A particle in a convex quadrilateral

The vertices are A(0, 0), B(4, 0), C(2, 2) and D(1, 2). Bound the lowest eigenvalue λ of the continuum −∇² with hard walls.

Bounds are rounded outwards (lower ones down, upper ones up), and mean energies are rounded up. Gaps and errors come from the printed bounds.

Each side has a linear function d that vanishes on it, and a point's distance from it is d/|∇d|.

side | function | length | value at (3/2, 1) | length/distance
AB | d₁ = y | 4 | 1 | 4
BC | d₂ = 4 − x − y | 2√2 | 3/2 | 8/3
CD | d₃ = 2 − y | 1 | 1 | 1
DA | d₄ = 2x − y | √5 | 2 | 5/2

The area is S = 5, the perimeter P = 10.0645, and the last column adds up to Q = 10.167. As 3d₁ + 2d₂ + d₄ = 8, the inradius is R ≤ 8/(3 + 2√2 + √5) ≤ 0.9921. With j = 2.4048255… the first zero of J₀, the classical inequalities for convex regions give:

name | inequality | bound
Hersch | λ ≥ (π/2R)² | 2.506
Makai | λ ≥ (πP/4S)² | 2.499
Faber–Krahn | λ ≥ πj²/S | 3.633
Pólya–Szegő | λ ≤ j²Q/2S | 5.880
Pólya | λ ≤ (πP/2S)² | 9.998

Next, |∇ψ|² = (1/10)(∂xψ − 3∂yψ)² + (1/10)(3∂xψ + ∂yψ)². The longest chords in these directions are (2/3)×(1, −3) (between D and (5/3, 0)) and 1×(3, 1) (between A and (3, 1)). On a chord t×v, the squared derivative along v costs at least π²/t², so λ ≥ π²(9/40 + 1/10) ≥ 3.207.

Barta's bound is the infimum of −∇²φ/φ for a positive φ. With φ = d₁ d₂ d₄ that ratio is

2/(d₁d₂) + 2/(d₁d₄) + 2/(d₂d₄).

Exact Bernstein coefficients on 16 triangles show it to be at least 2.97. At (1.6, 1), where d = (1, 1.4, 1, 2.2), it is 2.987. This bound is below Faber–Krahn's.

Crouzeix–Raviart elements prove λ₂ ≥ 9.33, so Temple's bound is mean − variance/(9.33 − mean). The trial states are d₁d₂d₃d₄ times a polynomial. The mean energy and variance below belong to the polynomial that is best for Temple, and Rayleigh's upper bound has its own.

degree | terms | mean | variance | Temple | Rayleigh | gap/Rayleigh | time
0 | 1 | 6.160 | 37.4 | no bound | 6.160 | – | 5 ms
1 | 3 | 4.930 | 6.68 | 3.411 | 4.857 | 30% | 6 ms
2 | 6 | 4.776 | 3.004 | 4.116 | 4.624 | 11% | 8 ms
4 | 15 | 4.700 | 1.904 | 4.288 | 4.566 | 6.1% | 10 ms
6 | 28 | 4.893 | 2.27 | 4.381 | 4.561 | 3.9% | 20 ms
8 | 45 | 4.847 | 1.93 | 4.416 | 4.5589 | 3.1% | 30 ms

Lehmann–Goerisch with 471 quintic finite-element functions gives 4.557619 ≤ λ ≤ 4.557625. Measured from the latter, Temple's error at degree 8 is about 110 times Rayleigh's. At C, with 135.0°, ψ grows as r^1.33, but these polynomials as r².